An angle-dependent inverse-square term in two dimensions

(a) In polar coordinates in two dimensions, let K = −∇² − 4/r + V(θ)/r² with V = 1 − (1/10) cos θ − (1/20) cos 2θ (ħ²/2m = 1). Decide whether K is bounded below, and if so enclose its lowest energy E₀.
(b) As in (a), with V = 1 − (1/2) cos θ − (1/20) cos 2θ.
(c) As in (a), with V = 1 − cos θ − (1/20) cos 2θ.

Bounds are rounded outwards (lower ones down, upper ones up). Gaps and percentages come from the rounded numbers as printed.

(a) Let Λ be the lowest level of the angular operator H = −d²/dθ² + V. The radial problem has Λ/r², so by Hardy's inequality K is bounded below if Λ > 0, and not if Λ < 0. The ground state of H has no node, so work among states even in θ. With c = cos θ ∈ [−1, 1], V = −c²/10 − c/10 + 21/20.

For real W(θ), integrating ‖ψ′ + Wψ‖² by parts gives H = A†A + U, with A = d/dθ + W and U = V + W′ − W². As A†A ≥ 0, Λ ≥ inf U, and a number lies under U if the difference can be written with no negative term. With W = a sin θ, U = (a² − 1/10)c² + (a − 1/10)c + 21/20 − a², and inf U is largest near a = 0.100. For W = (1/10) sin θ,
  W′ = c/10 and W² = 1/100 − c²/100
  U = 26/25 − 9c²/100
  U − 19/20 = 9/100 − 9c²/100 = (9/100)(1 − c²) ≥ 0
so Λ ≥ 19/20 = 0.95.

Take ψ = 1 + c/8, so that ψ′ = −(1/8) sin θ. Averaging over the normalized measure, ⟨cⁿ⁺²⟩/⟨cⁿ⟩ = (n + 1)/(n + 2) and odd moments vanish, so ⟨c²⟩ = 1/2 and ⟨c⁴⟩ = 3/8. Then
  norm = ⟨c²/64 + c/4 + 1⟩ = 1/128 + 1 = 129/128
  kinetic = ⟨−c²/64 + 1/64⟩ = −1/128 + 1/64 = 1/128
  potential = ⟨−c⁴/640 − 17c³/640 − 139c²/1280 + 13c/80 + 21/20⟩ = −3/5120 − 139/2560 + 21/20 = 1019/1024
and Λ ≤ (1/128 + 1019/1024)/(129/128) = 1027/1032 < 0.9952.

So K is bounded below. Its Friedrichs extension has E₀ = −16/(1 + 2√Λ)², which increases with Λ: E₀ ≥ −16/(1 + 2√(19/20))² = −16/(1 + √95/5)² > −1.8394 and E₀ ≤ −16/(1 + 2√(1027/1032))² < −1.7835.

So −1.8394 ≤ E₀ ≤ −1.7835, a gap of 3.1% of the binding energy. Numerically (uncertified) E₀ ≈ −1.78430. On the same scale the lower bound misses it by 3.1%, and the upper by 0.045%.

(b) With c = cos θ ∈ [−1, 1], V = −c²/10 − c/2 + 21/20.

With W = (bc + a) sin θ, U = b²c⁴ + 2abc³ + (a² − b² + 2b − 1/10)c² + (−2ab + a − 1/2)c − a² − b + 21/20, and inf U is largest near a = 0.465 and b = −0.0405. For W = (7/15 − 13c/300) sin θ,
  W′ = −13c²/150 + 7c/15 + 13/300 and W² = −169c⁴/90000 + 91c³/2250 − 2159c²/10000 − 91c/2250 + 49/225
  U = 169c⁴/90000 − 91c³/2250 + 877c²/30000 + 8c/1125 + 197/225
  U − 131/150 = (1 − c)[(49/5000)(c + 10/21)² + c²(863/30000 − 169c/90000)] ≥ 0
so Λ ≥ 131/150 > 0.87333.

Take ψ = 1 + c/2 + c²/10, so that ψ′ = (−c/5 − 1/2) sin θ. Averaging over the normalized measure, ⟨cⁿ⁺²⟩/⟨cⁿ⟩ = (n + 1)/(n + 2) and odd moments vanish, so ⟨c²⟩ = 1/2, ⟨c⁴⟩ = 3/8 and ⟨c⁶⟩ = 5/16. Then
  norm = ⟨c⁴/100 + c³/10 + 9c²/20 + c + 1⟩ = 3/800 + 9/40 + 1 = 983/800
  kinetic = ⟨−c⁴/25 − c³/5 − 21c²/100 + c/5 + 1/4⟩ = −3/200 − 21/200 + 1/4 = 13/100
  potential = ⟨−c⁶/1000 − 3c⁵/200 − 169c⁴/2000 − 11c³/50 − 51c²/400 + 11c/20 + 21/20⟩ = −1/3200 − 507/16000 − 51/800 + 21/20 = 3817/4000
and Λ ≤ (13/100 + 3817/4000)/(983/800) = 4337/4915 < 0.88241.

So K is bounded below. Its Friedrichs extension has E₀ = −16/(1 + 2√Λ)², which increases with Λ: E₀ ≥ −16/(1 + 2√(131/150))² > −1.94378 and E₀ ≤ −16/(1 + 2√(4337/4915))² < −1.93072.

So −1.94378 ≤ E₀ ≤ −1.93072, a gap of 0.68% of the binding energy. Numerically (uncertified) E₀ ≈ −1.930931. On the same scale the lower bound misses it by 0.67%, and the upper by 0.011%.

(c) With c = cos θ ∈ [−1, 1], V = −c²/10 − c + 21/20.

With W = (bc + a) sin θ, U = b²c⁴ + 2abc³ + (a² − b² + 2b − 1/10)c² + (−2ab + a − 1)c − a² − b + 21/20, and inf U is largest near a = 0.755 and b = −0.116. For W = (3/4 − 9c/80) sin θ,
  W′ = −9c²/40 + 3c/4 + 9/80 and W² = −81c⁴/6400 + 27c³/160 − 3519c²/6400 − 27c/160 + 9/16
  U = 81c⁴/6400 − 27c³/160 + 1439c²/6400 − 13c/160 + 3/5
  U − 47/80 = (1 − c)[(121/1280)(c − 4/11)² + c²(197/3200 − 81c/6400)] ≥ 0
so Λ ≥ 47/80 = 0.5875.

Take ψ = 1 + 7c/8 + c²/4, so that ψ′ = (−c/2 − 7/8) sin θ. Averaging over the normalized measure, ⟨cⁿ⁺²⟩/⟨cⁿ⟩ = (n + 1)/(n + 2) and odd moments vanish, so ⟨c²⟩ = 1/2, ⟨c⁴⟩ = 3/8 and ⟨c⁶⟩ = 5/16. Then
  norm = ⟨c⁴/16 + 7c³/16 + 81c²/64 + 7c/4 + 1⟩ = 3/128 + 81/128 + 1 = 53/32
  kinetic = ⟨−c⁴/4 − 7c³/8 − 33c²/64 + 7c/8 + 49/64⟩ = −3/32 − 33/128 + 49/64 = 53/128
  potential = ⟨−c⁶/160 − 17c⁵/160 − 319c⁴/640 − 157c³/160 − 667c²/1280 + 67c/80 + 21/20⟩ = −1/512 − 957/5120 − 667/2560 + 21/20 = 615/1024
and Λ ≤ (53/128 + 615/1024)/(53/32) = 1039/1696 < 0.6127.

So K is bounded below. Its Friedrichs extension has E₀ = −16/(1 + 2√Λ)², which increases with Λ: E₀ ≥ −16/(1 + 2√(47/80))² > −2.4938 and E₀ ≤ −16/(1 + 2√(1039/1696))² < −2.4311.

So −2.4938 ≤ E₀ ≤ −2.4311, a gap of 2.6% of the binding energy. Numerically (uncertified) E₀ ≈ −2.43218. On the same scale the lower bound misses it by 2.5%, and the upper by 0.044%.